Weighted cluster bounds for the spinless t–V model on the chain at n = 1/5

Spinless fermions move on an infinite one-dimensional lattice. The bonds are j–(j+1). Each site has two bonds.

  H = Σ_bonds [−t T_ij + V n_i n_j],

with T_ij = c†_i c_j + h.c. and n_i = c†_i c_i. Here t = 1 and V = 6. There are n = 1/5 fermions per site, and e is the ground-state energy per site. How well do clusters of 2 to 14 sites bound e from below?

Bounds are rounded outwards (lower ones down, upper ones up), and a tiny safety margin can shift even round values. Unless stated otherwise, gaps and percentages come from the printed numbers.

Single bonds. First write H as a sum of two-site operators h.
  1 per cell: h = −T_12 + 6 n_1 n_2. With N = 0 to 2 fermions the lowest levels are 0, −1 and 6.
A bond holds N = 2/5 on average, and the cheapest mixture has N = 0 and 1, with weights 3/5 and 2/5, so e ≥ 3/5 × (0) + 2/5 × (−1) = −0.4000.

Upper bounds come from trial states. Uncorrelated sites, filled at random, have energy 0.24. A Hartree–Fock state with about equal densities on all sites gives e ≤ −0.34422. Matrix-product states of bond dimension 16 and 40 give e ≤ −0.36440 and −0.36444. A gap is the distance from a lower bound to −0.36444, relative to the energy 0.24 + 0.36444 = 0.60444 gained over the uncorrelated sites.

Anderson's clusters. Averaging a ground state over the lattice's symmetries keeps its energy and gives equivalent terms equal means. So if a cluster operator h has the same total coefficient, for each type of term, as one cell of H − μ Σ n_i, then e − 0.2μ = ⟨h⟩, which is at least the lowest level λ of h over all sectors of particle number. Each bound has its own best μ, and a cluster's means refer to a mixture of the lowest states of h with the right density. The table gives the lower bound on e when each total is shared equally, and when the shares are optimized.
row | sites | bonds | largest sector | equal weights | optimized | gap | seconds
(a) | 0 1 2 | 2 | 3 | −0.42427 | −0.40001 | 5.9% | <0.1
(b) | 0 1 2 3 | 3 | 6 | −0.43148 | −0.40001 | 5.9% | <0.1
(c) | 0 1 2 3 4 | 4 | 10 | −0.43302 | −0.40001 | 5.9% | <0.1
(d) | 0 1 2 3 4 5 | 5 | 20 | −0.40102 | −0.38282 | 3.0% | <0.1
(e) | 0 1 2 3 4 5 6 | 6 | 35 | −0.39189 | −0.37621 | 1.9% | <0.1
(f) | 0 1 2 3 4 5 6 7 | 7 | 70 | −0.39047 | −0.37376 | 1.5% | <0.1
(g) | 0 1 2 3 4 5 6 7 8 | 8 | 126 | −0.39164 | −0.37305 | 1.4% | 0.1
(h) | 0 1 2 3 4 5 6 7 8 9 | 9 | 252 | −0.39357 | −0.37300 | 1.4% | 0.3
(i) | 0 1 2 3 4 5 6 7 8 9 10 11 | 11 | 924 | −0.38224 | −0.36914 | 0.78% | 0.6
(j) | 0 1 2 3 4 5 6 7 8 9 10 11 12 13 | 13 | 3432 | −0.38178 | −0.36824 | 0.63% | 4
With equal weights (b), (c), (g) and (h) each lose to some smaller cluster. Optimized, (e) with 7 sites beats every equal-weight row.

Number the sites as listed, from 1. Row (d) has bonds 12 23 34 45 56. Its optimized weights, at μ = −1.41, round to
  h = −0.27(T_12 + T_56)/2 − 0.46(T_23 + T_45)/2 − 0.27 T_34 + 1.58(n_1 n_2 + n_5 n_6)/2 + 2.79(n_2 n_3 + n_4 n_5)/2 + 1.63 n_3 n_4 + 0.13(n_1 + n_6)/2 + 0.53(n_2 + n_5)/2 + 0.75(n_3 + n_4)/2.
With 0, 1, 2, … fermions the lowest levels are about 0.00, −0.101, −0.099, 0.12, 1.30, 3.70, 7.41. The proved minimum gives e ≥ −0.10121 − 1.41 × 0.2 = −0.38321. A separate certificate, not shown, has less rounded coefficients, and its own minimum over all particle numbers gives −0.38282.

Row (g) has bonds 12 23 34 45 56 67 78 89. In its certificate, at μ = −1.54, h is the sum over rows of the coefficient times the average of the operators.
operators | equal share | mean at equal shares (uncertified) | optimized coefficient, rounded
T_ij, total −1:
  T_12, T_89 | 1/4 | 0.30 | −0.07
  T_23, T_78 | 1/4 | 0.53 | −0.2
  T_34, T_67 | 1/4 | 0.46 | −0.33
  T_45, T_56 | 1/4 | 0.29 | −0.4
n_i n_j, total 6:
  n_1 n_2, n_8 n_9 | 1/4 | 0.00 | 0.64
  n_2 n_3, n_7 n_8 | 1/4 | 0.00009 | 1.22
  n_3 n_4, n_6 n_7 | 1/4 | 0.0005 | 1.86
  n_4 n_5, n_5 n_6 | 1/4 | 0.0009 | 2.28
n_i, total 1.54:
  n_1, n_9 | 2/9 | 0.09 | 0.05
  n_2, n_8 | 2/9 | 0.25 | 0.2
  n_3, n_7 | 2/9 | 0.29 | 0.41
  n_4, n_6 | 2/9 | 0.20 | 0.57
  n_5 | 1/9 | 0.15 | 0.31
The levels are about 0.00, −0.064, −0.065, −0.036, 0.09, 0.52, 1.27, 2.66, 4.75, 7.54. The proved minimum gives e ≥ −0.06543 − 1.54 × 0.2 = −0.37343. A separate certificate with less rounded coefficients gives −0.37305. Equal weights let ⟨T_23⟩ exceed ⟨T_45⟩ by 0.24, and the optimum brings both to about 0.38.

Reweighting (g) gains 0.01859, or 68% of its gap at equal weights. By the unrounded bounds of separate runs, reweighting only n_i gives 75% of that gain, only T_ij gives 56% and only n_i n_j gives 5%. Reweighting all but n_i gives 60%, all but T_ij gives 78% and all but n_i n_j gives 98%.

The gap 0.00861 of (g) splits among the terms of H by the difference of their uncertified means:
term | coefficient per site | mean in the bound | in the best trial state | part of the gap
T_ij | −1 | 0.37534 | 0.36749 | 0.00785
n_i n_j | 6 | 0.00038 | 0.00051 | 0.00078
These approximate parts add up to 0.00863.

Result: −0.36824 ≤ e ≤ −0.36444, a gap of 0.63%. The lower bound comes from row (j), by a separate certificate that is not shown. The best mean-field energy found, −0.34422, is too high by 0.02022 to 0.02402.